Cluster expansion of a lattice gas on the fluorite lattice: how to share the energy among clusters

The infinite fluorite lattice has sites (0,0,0) of type A and (1,1,−1), (1,1,1) of type B, repeated with periods (2,2,0), (2,0,2) and (0,2,2), with metric R² = x² + y² + z². Each site has an occupation n = 0 or 1, and H = Σ V nᵢnⱼ + Σ W nᵢnⱼnₖ − Σ μ nᵢ, counting each pair once, with couplings labelled by symmetry class. W acts on every image of the triangle (0,0,0), (−1,1,1), (1,1,1) (4 per site).

class | R² | example | pairs per site
1 | 3 | (0,0,0) to (1,1,1), A–B | 8/3
2 | 4 | (−1,1,1) to (1,1,1), B–B | 2

Bound the ground-state energy per site, E₀, for (V₁, V₂, W, μ) = (6, 2, −1, 12) and (10, 6, 2, 47).

With spatial averages θ = ⟨n⟩, P = ⟨nᵢnⱼ⟩ and T = ⟨nᵢnⱼnₖ⟩, the energy per site is E = (8/3)V₁P₁ + 2V₂P₂ + 4WT − (1/3)μθ_A − (2/3)μθ_B. If a cluster's energy ε averages to E over its symmetry images, then E₀ ≥ min ε. Equal shares divide each coefficient by the number of such terms in the cluster. Optimized shares, from a linear program, move weight between terms that are congruent under the lattice's symmetries. Consistent marginals also allow differences of congruent products that are not in H, which average to zero too. Every bound is checked exactly on all states. The clusters need not be nested, and a site's letter also stands for its value.

sites | cluster | terms in θ_A, θ_B, P₁, P₂, T | states up to symmetry
9 | a (−1,−1,−1), b (1,−1,−1), c (−1,1,−1), d (1,1,−1), e (0,0,0), f (−1,−1,1), g (1,−1,1), k (−1,1,1), l (1,1,1) | 1, 8, 8, 12, 12 | 44
10 | a (1,−1,−1), b (3,−1,−1), c (1,1,−1), d (3,1,−1), e (0,0,0), f (4,0,0), g (1,−1,1), k (3,−1,1), l (1,1,1), m (3,1,1) | 2, 8, 8, 12, 8 | 123
12 | a (1,−1,−1), b (3,−1,−1), c (1,1,−1), d (3,1,−1), e (2,−2,0), f (0,0,0), g (4,0,0), k (2,2,0), l (1,−1,1), m (3,−1,1), o (1,1,1), p (3,1,1) | 4, 8, 16, 12, 16 | 354
14 | a (2,0,−2), b (1,−1,−1), c (3,−1,−1), d (1,1,−1), e (3,1,−1), f (2,−2,0), g (0,0,0), k (4,0,0), l (2,2,0), m (1,−1,1), o (3,−1,1), p (1,1,1), r (3,1,1), s (2,0,2) | 6, 8, 24, 12, 24 | 554

For (6, 2, −1, 12), take particles only where x + y + z ≡ 3 mod 4 (3-site cell, space group F-43m). Its moments (θ_A, θ_B, P₁, P₂, T) are (0, 1/2, 0, 0, 0), so E₀ ≤ −4. The table gives a lowest state of each cluster under equal shares, and its lower bounds. Gaps, in brackets, are relative to the ordering energy (a uniformly random configuration’s energy minus this one’s), −3/2 + 4 = 5/2. Consistent marginals gain nothing over optimized shares on these clusters. An entry “same” repeats the bound to its left.

sites | lowest state | equal | optimized
9 | 000010000 | −4 | same
10 | 0101100101 | −14/3 (27%) | −4
12 | 000011110000 | −4 | same
14 | 00110000010010 | −4 | same

So E₀ = −4. On 10 sites equal shares pick 0101100101, which, averaged over the cluster's symmetries, gives ⟨ac⟩ = 1/2 but ⟨ab⟩ = 0, although these are congruent.

For (10, 6, 2, 47), take vacancies on type A and particles on type B. Its moments are (0, 1, 0, 1, 0), so E₀ ≤ −58/3. Gaps, in brackets, are relative to the ordering energy, −77/6 + 58/3 = 13/2. Consistent marginals gain nothing over optimized shares on these clusters.

sites | lowest state | equal | optimized
9 | 111101111 | −58/3 | same
10 | 0101100101 | −39/2 (2.6%) | −58/3
12 | 111100001111 | −58/3 | same
14 | 01111000011110 | −58/3 | same

So E₀ = −58/3.

The linear programs for the two largest clusters took 0.1 s on 12 sites and 0.1 s on 14 sites.